Closed-form bounds for [5]dendralene in the Hubbard model

The molecule is C₁₀H₁₂, with the SMILES C=CC(=C)C(=C)C(=C)C=C. Its 10 carbons, numbered in that order, have one π orbital each, and the nine bonds are 1–2–3–4, 5–6, 7–8, 9–10, 3–5, 5–7 and 7–9. The Hamiltonian is H = −t Σ hᵢⱼ + U Σ nᵢ↑nᵢ↓, where hᵢⱼ = Σσ (c†ᵢσ cⱼσ + h.c.) hops along a bond. Here t = 1 and U = 4, so energies are in units of t.

We bracket E₀, the lowest energy of this finite lattice model with 10 π electrons, from the bond graph and its spectrum. Working figures are rounded, while bounds come from interval arithmetic.

Bounds are rounded outwards (lower ones down, upper ones up), and working figures to the nearest. Gaps and percentages come from the printed bounds.

The graph is bipartite, with the five atoms 1, 3, 6, 7 and 10 on one sublattice and five on the other, so by Lieb's theorem the ground state has spin 0. Its adjacency matrix A has no zero eigenvalues, and the eigenvalues are ±x, where y = x² solves y⁵ − 9y⁴ + 25y³ − 25y² + 9y − 1 = 0. So x = 2.1889, 1.6180, 1, 0.6180 and 0.4569. Dropping the repulsion gives E₀ ≥ −2Σx ≥ −11.764.

Langer and Mattis's bound splits H − 10 by spin, into two copies of Tσ + Σsᵢ(nᵢσ − ½), where Tσ is one spin's hopping and sᵢ = 2nᵢ,−σ − 1 = ±1 is conserved. With s the diagonal matrix of those signs, each is at least −½tr√(A² + 1 − (As + sA)). Changing sign on one sublattice reverses only the last term, so by concavity it can be dropped:
E₀ ≥ 10 − tr√(A² + 1) ≈ 10 − 2(2.4065 + 1.9021 + 1.4142 + 1.1756 + 1.0994) = −5.9956, and the certified bound is E₀ ≥ −5.996.

Counting closed walks avoids the eigenvalues. From tr A² = 18, Jensen's inequality gives E₀ ≥ 10 − 10√(9/5 + 1) ≥ −6.734. The graph has nine bonds, 11 two-bond paths, 12 three-bond paths and three three-armed stars, so tr A⁴ = 2×9 + 4×11 = 62 and tr A⁶ = 2×9 + 12×11 + 6×12 + 12×3 = 258. The Gauss rule with these moments of y = x² has nodes at the roots of 37y² − 183y + 100, 0.6256 and 4.3204, with weights 6.8214 and 3.1786. It can only overestimate √(y + 1), whose fourth derivative is negative, so E₀ ≥ −6.029, which recovers 96% of the 0.738 that Jensen lost.

For upper bounds, let the two spins fill the negative levels of −A with opposite staggered potentials ±Δ. At Δ = 1.6, with ω = √(x² + Δ²), each eigenvalue ±x contributes −x²/ω to the hopping energy and Δ/ω to the total staggered moment.

x | eigenvalues | ω | x²/ω | Δ/ω
2.1889 | 2 | 2.711 | 1.767 | 0.590
1.6180 | 2 | 2.276 | 1.150 | 0.703
1.0000 | 2 | 1.887 | 0.530 | 0.848
0.6180 | 2 | 1.715 | 0.223 | 0.933
0.4569 | 2 | 1.664 | 0.125 | 0.962

The hopping energy is −7.590, and the moment per atom is m = 0.8072. Each atom's double occupancy is (1 − mᵢ²)/4, and uneven moments only lower the total, so this spin-density wave's repulsion is at most 10(1 − m²) ≈ 3.484, and E₀ ≤ −4.106. A self-consistent unrestricted determinant reaches −4.166, with |n↑ − n↓| = 0.88 (4, 6, 8), 0.87 (1, 10), 0.77 (2, 9), 0.69 (5) and 0.68 (3, 7) on the atoms in brackets.

A product of singlets puts the two-electron ground state on 1–2, 3–4, 5–6, 7–8 and 9–10 (2 − √8 = −0.8284 each). The other four bonds average to zero, so E₀ ≤ −4.142.

With the unrestricted determinant, −5.996 ≤ E₀ ≤ −4.166, a gap of 44% of that state's binding energy from separate atoms. Redoing the closed-form constructions at other U, with Δ retuned (to 0, the free determinant, for U ≤ 1), gives:

U | E₀ ≥ | ≤ spin-density wave | ≤ product of singlets | gap to the best of these
0.5 | −10.605 | −10.513 | −8.827 | 0.88%
1 | −9.618 | −9.263 | −7.807 | 3.8%
2 | −8.059 | −6.824 | −6.180 | 18%
8 | −3.837 | −2.194 | −2.360 | 63%
16 | −2.143 | −1.117 | −1.231 | 74%